The magnetization curve of a spin-½ Heisenberg strip with four sites, one triangle and one heptagon per cell

Each cell n ∈ ℤ has spins aₙ, bₙ, cₙ and dₙ of length ½ (ħ = 1), and

H = H₀ − h Sᶻ_total, with H₀ = Σₙ [aₙ·bₙ + 0.5 (aₙ·dₙ + bₙ·aₙ₊₁ + dₙ·cₙ₊₁) − bₙ·dₙ + cₙ·bₙ₊₁].

Bound M, the ground state's Sᶻ per cell, for h ≥ 0.

Bounds on energies, M and h are rounded outwards (lower ones down, upper ones up). Widths come from the printed bounds.

Let e(h) be the ground-state energy per cell. At h = 1.4, the translates of

K = a₂·b₂ + 0.5 a₂·d₂ − 1.25 b₁·d₁ + 0.25 b₂·d₂ + 0.5 b₁·a₂ + c₁·b₂ + 0.5 d₁·c₂ − 1.4 aᶻ₂ + 0.25 bᶻ₁ − 1.65 bᶻ₂ − cᶻ₁ − 0.4 cᶻ₂ − dᶻ₁ − 0.4 dᶻ₂

add up to H. The lowest sectors of K begin at −2.278 for total Sᶻ = −½ (35 states), −2.445 for ½ (35), −2.5494 for 3/2 (21) and −2.528 for 5/2 (7). So e(1.4) ≥ −2.550.

Below, L ≤ e comes in the same way from clusters of up to ten spins, with the best added operator that cancels between translates. These are separate certificates, which are not printed, and L(1.4) = −2.472 improves on the bound from K. A matrix-product state with ⟨H₀⟩ ≤ ε and magnetization m (both rounded safely) gives e ≤ U = ε − hm, rounded up. Reversing all spins shows that M ≥ 0 for h > 0. A ground state at h is a trial state at h′, so (h′ − h)M ≤ U(h) − L(h′), and the best h′ on each side gives the last column. A cluster certificate proves M = 2 for h > 1.929.

h | ε | m | U | L | proved M
0 | −1.6088 | 0 | −1.6088 | −1.67401 | within ±0.30
0.2 | −1.5957 | 0.117 | −1.6191 | −1.683 | 0 to 0.42
0.4 | −1.5446 | 0.2858 | −1.6589 | −1.725 | 0 to 0.59
0.6 | −1.4452 | 0.4835 | −1.7353 | −1.786 | 0.13 to 0.78
0.8 | −1.2767 | 0.7231 | −1.8551 | −1.891 | 0.34 to 0.99
1 | −1.0274 | 1 | −2.0274 | −2.052 | 0.68 to 1.12
1.2 | −1.0274 | 1 | −2.2274 | −2.251 | 0.87 to 1.23
1.4 | −0.7754 | 1.1902 | −2.4416 | −2.472 | 0.97 to 1.43
1.6 | −0.4678 | 1.3952 | −2.7001 | −2.727 | 1.14 to 1.63
1.8 | −0.0266 | 1.6537 | −3.0032 | −3.026 | 1.38 to 1.86
2 | 0.625 | 2 | −3.375 | −3.375 | 2

The trial states stay at m ≈ 1 (1/2 of saturation) from h = 1 to 1.2, but with U − L up to 0.0246 there, M is held only loosely. The trial state at h = 1 has, averaged over n, ⟨aᶻₙ⟩ = 0.214, ⟨bᶻₙ⟩ = 0.072, ⟨cᶻₙ⟩ = 0.317, ⟨dᶻₙ⟩ = 0.398, ⟨aₙ·bₙ⟩ = −0.427, ⟨aₙ·dₙ⟩ = −0.097, ⟨bₙ·dₙ⟩ = 0.185, ⟨bₙ·aₙ₊₁⟩ = −0.138, ⟨cₙ·bₙ₊₁⟩ = −0.321 and ⟨dₙ·cₙ₊₁⟩ = 0.046.

At h = 1.2, the rows 1 and 1.4 give (−2.052 + 2.2274)/0.2 ≤ M ≤ (−2.2274 + 2.472)/0.2. That interval depends on the cluster (a run of sites in the order a₁, b₁, c₁, d₁, a₂, …) as follows.

best of up to three clusters of each length, by the sum of both L | L(1) | L(1.4) | M(1.2) | width, as a part of saturation | time
c₁…a₃ | −2.107 | −2.525 | 0.60 to 1.49 | 45% | 0.2 s
c₁…b₃ | −2.103 | −2.503 | 0.62 to 1.38 | 38% | 0.6 s
b₁…b₃ | −2.072 | −2.484 | 0.77 to 1.29 | 26% | 2 s
first table (up to 10 spins) | −2.052 | −2.472 | 0.87 to 1.23 | 18% | 9 s

The rounded table can't prove an exactly flat plateau, but it limits how wide one can be. A state of magnetization M has ⟨H₀⟩ ≥ L + hM for every row of the first table. To be a ground state it must lie at or below every trial energy, which is possible only between the fields listed here for chosen values of M.

M | ⟨H₀⟩ ≥ | lowest h | highest h
0 | −1.67401 | 0 | (−1.5446 + 1.67401)/0.2858 ≤ 0.46
1 | −1.051 | (−1.051 + 1.2767)/(1 − 0.7231) ≥ 0.81 | (−0.7754 + 1.051)/(1.1902 − 1) ≤ 1.45